Onsager's bound for 70 line charges in an anisotropic harmonic trap

70 classical line charges (or point vortices) move in a plane: 40 of kind A (charge q = 1) and 30 of kind B (charge q = 13). A pair at distance r has the energy −qq′ ln r, and the trap gives each particle q(x² + 9y²)/2. Enclose the lowest energy E₀.

Bounds are rounded outwards (lower ones down, upper ones up). Gaps come from the printed bounds.

Onsager's idea is to smear each charge over a disc of radius a. By Newton's theorem that can only lower the repulsions, and it adds the self-energy q²(1/8 − ½ ln a). The result is a charged fluid, whose energy is convex in its density, so it can't lie below the fluid's equilibrium.

The fluid. A uniform ellipse with charge Q = 430 and semi-axes X, Y has the inner field 2Q(x/X, y/Y)/(X + Y). To cancel the trap it needs X(X + Y) = 860 and Y(X + Y) = 860/9. So (X + Y)² = 8600/9, X = 27.8209 and Y = 3.0912. Its energy is Q²[3/8 − ½ ln((X + Y)/2)] = 184900[3/8 − ¼ ln(2150/9)] = −183790.53.

Smearing also raises a particle's trap energy by (5/4)qa². The two costs are least at a² = (1/5)q, when the disc has the fluid's density, and then total q²(3/8 − ½ ln a). The table uses the unrounded a.
kind | a | cost each | cost in all
A | 0.4472 | 0.77736 | 31.09
B | 1.6125 | 23.00464 | 690.14
Subtracting 721.23 gives E₀ ≥ −184511.8.

The best of 300 numerical descents gives −184511.8 ≤ E₀ ≤ −184484.9. Smearing adds 255.5 to each of its second moments Σqx², which the table compares with the fluid's.
axis | fluid's edge | farthest particle | fluid's moment | crystal's | smeared crystal's
x | 27.82 | 25.53 | 83205 | 82876 | 83132
y | 3.09 | 2.79 | 1027 | 779.9 | 1035

Overlapping discs account for 8.1% of the gap (uncertified, from unrounded values): 12 AA pairs within 0.89, the closest at 0.69 (0.1%); 72 AB pairs within 2.06, the closest at 1.82 (0.4%) and 38 BB pairs within 3.22, the closest at 2.61 (7.6%). The rest is the smeared crystal's energy above the fluid's. Relative to Σq² = 5110, the gap is 0.53%. Other shapes, each at its best size, do no better:
smearing | lower bound | gap
hollow rings | −184759 | 5.4%
Gaussian clouds | −184611 | 2.5%
discs of one radius, 1.542 | −184601 | 2.3%